The order of the low levels of BeH₃⁵⁺ (line with spacings R, 2R and R, R = 1.25 bohr)

Two electrons move in the continuum around fixed nuclei: H(1), Be, H(2) and H(3) lie on a line in that order, with spacings R, 2R and R, where R = 1.25. In atomic units Ĥ = h₁ + h₂ + 1/r₁₂, with h = −∇²/2 − 1/r_H(1) − 4/r_Be − 1/r_H(2) − 1/r_H(3). Energies omit the nuclear repulsion, 1/1.25 + 4/1.25 + 4/2.5 + 1/3.75 + 4/3.75 + 1/5 ≈ 7.133. The point group is C∞v, of whose rotations about the z axis only multiples of 45° are used to sort the states. Levels are numbered 1¹Σ⁺, 2¹Σ⁺, … in each sector. How much of their order can be proved?

Bounds are rounded outwards (lower ones down, upper ones up). Gaps come from the printed numbers.

The states of h below −1.48 are counted by the eigenvalues above 1 of its Birman–Schwinger kernel. Expanding that in 1540 Sturmians, with a bound on the rest, shows that eigenvalue number 19 is at most 0.95, so there are only 18: 8×σ + 4×π + δ. Gaussian orbitals |i⟩ approximate those, and 7×σ + 3×π + δ more allow for correlation. Bounds on their residuals prove h ≥ Σ eᵢ|i⟩⟨i| − 1.48(1 − P), where P projects on all 33. These are the main ones used below, with their radius about the centre of charge, their mean inverse distance from each kind of centre (which shows where they sit) and their e:

orbital | √⟨r²⟩ | ⟨1/r_H(1)⟩ | ⟨1/r_Be⟩ | ⟨1/r_H(2)⟩ | ⟨1/r_H(3)⟩ | e
1σ | 0.842 | 0.81 | 4.00 | 0.40 | 0.27 | −9.471
2σ | 1.79 | 1.43 | 1.06 | 0.33 | 0.23 | −3.790
3σ | 1.49 | 0.47 | 0.91 | 0.70 | 0.40 | −3.381
1π | 1.47 | 0.67 | 1.06 | 0.38 | 0.26 | −3.290
4σ | 2.3 | 0.33 | 0.55 | 1.09 | 0.84 | −2.804
5σ | 2.4 | 0.67 | 0.57 | 0.46 | 0.47 | −2.127
2π | 2.2 | 0.45 | 0.51 | 0.51 | 0.36 | −2.094

Without repulsion a configuration has its bare energy, the sum of its e. A state with an electron outside P is only known to lie above −9.471 − 1.48 = −10.951, a ceiling on every bound from these orbitals. Bazley's projection restores part of the repulsion: by Cauchy–Schwarz, 1/r₁₂ is at least the operator that is (Q r₁₂ Q)⁻¹ on a set Q of configurations and 0 elsewhere, so that replacement lowers every level. Here Q holds all 1089 products, and the true Ĥ in the same space gives upper bounds (22 s). Each gap is relative to the level's distance below the one-electron ion at −9.469.

level | leading configuration (uncertified) | its bare energy | lower | upper | gap
1¹Σ⁺ | (1σ)² 98% | −9.471 − 9.471 = −18.942 | −16.772 | −16.584 | 2.6%
1³Σ⁺ | 1σ 2σ 97% | −9.471 − 3.790 = −13.261 | −12.405 | −12.387 | 0.62%
2¹Σ⁺ | 1σ 2σ 81% | −9.471 − 3.790 = −13.261 | −12.320 | −12.286 | 1.2%
2³Σ⁺ | 1σ 3σ 85% | −9.471 − 3.381 = −12.852 | −12.227 | −12.220 | 0.25%
3¹Σ⁺ | 1σ 3σ 64% | −9.471 − 3.381 = −12.852 | −12.175 | −12.151 | 0.89%
1³Π | 1σ 1π 96% | −9.471 − 3.290 = −12.761 | −11.881 | −11.867 | 0.58%
1¹Π | 1σ 1π 92% | −9.471 − 3.290 = −12.761 | −11.807 | −11.778 | 1.3%
3³Σ⁺ | 1σ 4σ 81% | −9.471 − 2.804 = −12.275 | −11.762 | −11.752 | 0.44%
4¹Σ⁺ | 1σ 4σ 68% | −9.471 − 2.804 = −12.275 | −11.698 | −11.672 | 1.2%
4³Σ⁺ | 1σ 5σ 85% | −9.471 − 2.127 = −11.598 | −11.111 | −11.085 | 1.6%
5¹Σ⁺ | 1σ 5σ 84% | −9.471 − 2.127 = −11.598 | −11.108 | −11.080 | 1.7%
2³Π | 1σ 2π 93% | −9.471 − 2.094 = −11.565 | −11.105 | −11.082 | 1.4%
2¹Π | 1σ 2π 93% | −9.471 − 2.094 = −11.565 | −11.100 | −11.075 | 1.6%

The same calculation puts every other level at −10.951 or above, so exactly 5·1 + 2·2 + 4·3 + 2·6 = 33 states lie lower, counting each level's spin and spatial degeneracy. The proved order is 1¹Σ⁺ < 1³Σ⁺ < 2¹Σ⁺ < 2³Σ⁺ < 3¹Σ⁺ < 1³Π < 1¹Π < 3³Σ⁺ < 4¹Σ⁺ < {4³Σ⁺, 5¹Σ⁺, 2³Π, 2¹Π}, with overlapping enclosures in braces.

Separate Temple–Lehmann bounds with correlated Gaussians narrow 1¹Σ⁺ to [−16.5952366, −16.5952206], 1³Σ⁺ to [−12.39423, −12.39187], 2¹Σ⁺ to [−12.2947, −12.2924], 3¹Σ⁺ to [−12.1585, −12.1557], 1³Π to [−11.870480, −11.869814] and 4¹Σ⁺ to [−11.6815, −11.6758].

Where one configuration makes up at least half of both a triplet and a singlet of the same symmetry, the best of these enclosures test Hund's rule. The means are those of the pure configuration in each spin:

configuration | levels | ⟨r₁₂⟩ | ⟨1/r₁₂⟩ | singlet − triplet | lower level
1σ 2σ | 1³Σ⁺, 2¹Σ⁺ | 1.29, 1.22 | 0.914, 1.08 | [0.09717, 0.10183] | triplet
1σ 3σ | 2³Σ⁺, 3¹Σ⁺ | 1.68, 1.65 | 0.723, 0.863 | [0.0615, 0.0713] | triplet
1σ 1π | 1³Π, 1¹Π | 1.26, 1.19 | 0.953, 1.11 | [0.062814, 0.092480] | triplet
1σ 4σ | 3³Σ⁺, 4¹Σ⁺ | 2.64, 2.63 | 0.485, 0.540 | [0.0705, 0.0862] | triplet
1σ 5σ | 4³Σ⁺, 5¹Σ⁺ | 2.26, 2.25 | 0.561, 0.576 | [−0.023, 0.031] | undecided
1σ 2π | 2³Π, 2¹Π | 2.31, 2.30 | 0.510, 0.517 | [−0.018, 0.030] | undecided